Lowest energy at 8 flux quanta per cell in a rectangular lattice with plane group p2gg

A spinless charge in the infinite plane has H = (−i∇ − A)² + V, with

V = 0.8 C₁ + 0.4 C₂ − 0.5 C₃
C₁ = cos x cos y
C₂ = cos 2y
C₃ = sin 2x sin y

The coordinates are the phases bᵢ·r of the cell's reciprocal basis, so ∇² = ∂x² + 0.75∂y², with energies in units of ħ²b₁²/2m. Reciprocal vectors G = (h, j) have integer entries, and |G|² = h² + 0.75j². Lengths are in units of 1/b₁. The field B = curl A is uniform, and B times the cell's area is 2π × 8. Bound the bottom E₀ of the spectrum.

Bounds are rounded outwards (lower ones down, upper ones up) unless marked ≈, and the factors exp(−X/2) and √(1 − exp(−X)) below are rounded up. Percentages come from the printed numbers.

The cell's area is 4π²/√0.75, so B ≈ 1.1026578, and without V the Landau levels are (2n + 1)B. Term by term V ≥ −(0.8×1 + 0.4×1 + 0.5×1) = −1.7, and subdividing the cell proves V ≥ v = −0.982. Hence E₀ ≥ B + v ≥ 0.120. By the diamagnetic inequality, E₀ is also at least its value with no field, which plane waves put above −0.112. To mix the two, let K = (−i∇ − A)² ≥ B and write H = 0.8K + (0.2K + V). The bracket is at least the bottom of −0.2∇² + V, which plane waves put above −0.335. So E₀ ≥ 0.8B − 0.335 ≥ 0.547, better than either.

Let P project on the lowest Landau level. It turns a wave exp(iG·r) into exp(−X/2) times a unitary, with X = |G|²/2B. These are the waves of V and V²:

wave | G² | sum of coefficients' sizes ≤ | X | exp(−X/2) ≤
C₁ | 1.75 | 1 | 0.7935 | 0.673
C₂ | 3 | 1 | 1.360 | 0.507
C₃ | 4.75 | 1 | 2.154 | 0.341
C₄ = cos 2x | 4 | 1 | 1.814 | 0.404
C₅ = sin x sin 2y | 4 | 1 | 1.814 | 0.404
C₆ = cos 2x cos 2y | 7 | 1 | 3.17 | 0.205
C₇ = cos x cos 3y | 7.75 | 1 | 3.51 | 0.173
C₈ = sin 2x sin 3y | 10.75 | 1 | 4.87 | 0.088
C₉ = sin 3x sin 2y | 12 | 1 | 5.44 | 0.066
C₁₀ = cos 4y | 12 | 1 | 5.44 | 0.066
C₁₁ = cos 4x | 16 | 1 | 7.26 | 0.027
C₁₂ = cos 4x cos 2y | 19 | 1 | 8.62 | 0.014

So ‖PVP‖ ≤ 0.8×0.673 + 0.4×0.507 + 0.5×0.341 = 0.9117. Each wave leaks out of the level with amplitude √(1 − exp(−X)), so the squared coupling to higher levels is at most (0.8×0.741 + 0.4×0.863 + 0.5×0.941)² ≤ 1.984. It's also at most ‖PV²P‖, and
V² = 0.3025 + 0.32 C₁ + 0.0975 C₂ + 0.2 C₃ + 0.16 C₄ − 0.2 C₅ + 0.16 C₆ + 0.32 C₇ − 0.2 C₈ − 0.2 C₉ + 0.08 C₁₀ − 0.0625 C₁₁ + 0.0625 C₁₂
makes that at most 0.3025 + 0.32×0.673 + 0.0975×0.507 + 0.2×0.341 + 0.16×0.404 + 0.2×0.404 + 0.16×0.205 + 0.32×0.173 + 0.2×0.088 + 0.2×0.066 + 0.08×0.066 + 0.0625×0.027 + 0.0625×0.014 ≤ 0.908. The two blocks of H are at least B − 0.9117 ≥ 0.1909 and 3B + v ≥ 2.3259. The 2×2 matrix with that diagonal and squared coupling 0.908 gives E₀ ≥ −0.173, which is no improvement. From above, the level's Gaussian state damps each wave by exp(−X). Centred at (0, 5/6)π, where C₁ ≈ −0.866, C₂ ≈ 0.500 and C₃ ≈ 0, it gives E₀ ≤ 0.841.

The unitaries for (1, 0) and (0, 1) commute up to exp(±2πi × 1/8), so they reduce to 8×8 clock and shift matrices, times phases exp(iθ₁) and exp(iθ₂). Now let P keep N levels. At each θ, Ritz's method gives an upper bound. Any E < (2N + 1)B + v is a lower one if no eigenvalue falls below it on subtracting [PV²P − (PVP)²]/[(2N + 1)B + v − E] (Schur). The best state's energy is stationary in θ, so a grid of half-spacing δ misses it by at most ½Σ|V(G)|(|h| + |j|)²δ² ≈ 4.65δ², an allowance that the lower bounds include.

N | (2N + 1)B + v | E₀ ≥ | E₀ ≤ | width/(B − E₀) | allowance for θ | time
1 | 2.33 | 0.654 | 0.735 | 20% | 0.0022 | 0.3 s
2 | 4.53 | 0.698 | 0.723 | 6.3% | 0.00025 | 0.7 s
4 | 8.94 | 0.7069 | 0.7093 | 0.61% | 2.7×10⁻⁵ | 1.3 s
8 | 17.76 | 0.707362 | 0.707407 | 0.011% | 2.7×10⁻⁵ | 4.0 s
14 | 31.00 | 0.707364 | 0.707392 | 0.0071% | 2.7×10⁻⁵ | 8.9 s

So 0.707364 ≤ E₀ ≤ 0.707392, and the lattice lowers the energy by between 0.395265 and 0.395294. The lowest level's upper bound alone finds 93% of the proved 0.395265. At other fields:

flux quanta | B | E₀ | B − E₀
0 | 0 | [−0.112, −0.111] | [0.111, 0.112]
4 | 0.5513 | [0.238, 0.240] | [0.311, 0.314]
8 | 1.1026578 | [0.707364, 0.707392] | [0.395265, 0.395294]
16 | 2.2053 | [1.682, 1.684] | [0.521, 0.524]